Three strictly correlated electrons in a row of two model atoms

On a continuous line, the density ρ is a sum of normalized peaks, with weights 0.5 for exp(−|x|) and 2.5 for exp(−1.5|x − 4|). Pairs at distance d repel with w = 1/(d + 1). V is the least mean repulsion of any plan, a joint distribution of the three positions with density ρ.

Bounds on the repulsion are rounded outwards (lower ones down, upper ones up), but the terms of a sum to the nearest. Gaps come from the printed numbers.

Let N(x) be the mean number to the left of x. For falling, convex w, Seidl's plan is optimal (Colombo, De Pascale and Di Marino): draw t uniformly from (0, 1), and put the electrons where N(x) = t, t + 1 and t + 2. It keeps the count in every interval as steady as whole numbers allow. Here the electrons' territories meet at x = 3.40 and 4.15.

To bound its energy, cut t into K equal slices. Since w is convex, a pair's mean repulsion in a slice is at least w at its mean distance (Jensen), and at most the chord of w there, drawn across all distances that the positions' ranges allow (w at the least, if they are unbounded). For K = 5, with the chords from unrounded positions:
t | ranges of the positions | mean positions | repulsion ≥ | ≤
0 to 0.2 | −∞ to −0.23, 3.40 to 3.62, 4.15 to 4.30 | −1.230, 3.516, 4.223 | 0.1740 + 0.1550 + 0.5858 ≥ 0.914 | 0.995
0.2 to 0.4 | −0.23 to 0.82, 3.62 to 3.79, 4.30 to 4.49 | 0.235, 3.706, 4.392 | 0.2237 + 0.1939 + 0.5931 ≥ 1.010 | 1.025
0.4 to 0.6 | 0.82 to 2.45, 3.79 to 3.92, 4.49 to 4.76 | 1.71, 3.85, 4.62 | 0.3185 + 0.2558 + 0.5650 ≥ 1.139 | 1.188
0.6 to 0.8 | 2.45 to 3.07, 3.92 to 4.03, 4.76 to 5.23 | 2.805, 3.975, 4.968 | 0.4608 + 0.3162 + 0.5018 ≥ 1.278 | 1.311
0.8 to 1 | 3.07 to 3.40, 4.03 to 4.15, 5.23 to ∞ | 3.250, 4.089, 5.895 | 0.5438 + 0.2743 + 0.3564 ≥ 1.174 | 1.388

Averaging over the slices, with the last upper bound standing for V in gap/V:
K | V ≥ | V ≤ | gap/V | time
1 | 1.01 | 2.58 | 141% | 0.02 s
2 | 1.08 | 1.50 | 38% | <0.01 s
5 | 1.1030 | 1.1814 | 7.1% | 0.01 s
20 | 1.1108 | 1.1202 | 0.85% | 0.05 s
100 | 1.11182 | 1.11283 | 0.091% | 0.2 s
500 | 1.111918 | 1.112046 | 0.012% | 1 s

The dual certificate is the Kantorovich potential u, whose slope at x is the leftward force from the other electrons when one is at x. With u(−∞) = 0, uncertified and from unrounded positions:
x | ρ | N(x) | the others | u′ | u
−3 | 0.012 | 0.012 | 3.4, 4.2 | 0.03 | 0.26
−2 | 0.034 | 0.034 | 3.4, 4.2 | 0.04 | 0.30
−1 | 0.093 | 0.093 | 3.5, 4.2 | 0.06 | 0.35
0 | 0.25 | 0.253 | 3.7, 4.3 | 0.08 | 0.42
1 | 0.11 | 0.422 | 3.8, 4.5 | 0.12 | 0.51
2 | 0.13 | 0.528 | 3.9, 4.7 | 0.20 | 0.67
3 | 0.43 | 0.766 | 4.0, 5.1 | 0.35 | 0.93
4 | 1.9 | 1.745 | 2.9, 5.1 | −0.003 | 1.23
5 | 0.42 | 2.719 | 2.9, 4.0 | −0.35 | 0.89
6 | 0.094 | 2.937 | 3.3, 4.1 | −0.19 | 0.63
7 | 0.021 | 2.986 | 3.4, 4.1 | −0.11 | 0.48

Moving the peaks, with their shapes fixed (K = 200):
centres | V ≥ | V ≤
0, 2 | 1.24372 | 1.24421
0, 3 | 1.16669 | 1.16714
0, 6 | 1.04646 | 1.04684
0, 8 | 1.01121 | 1.01158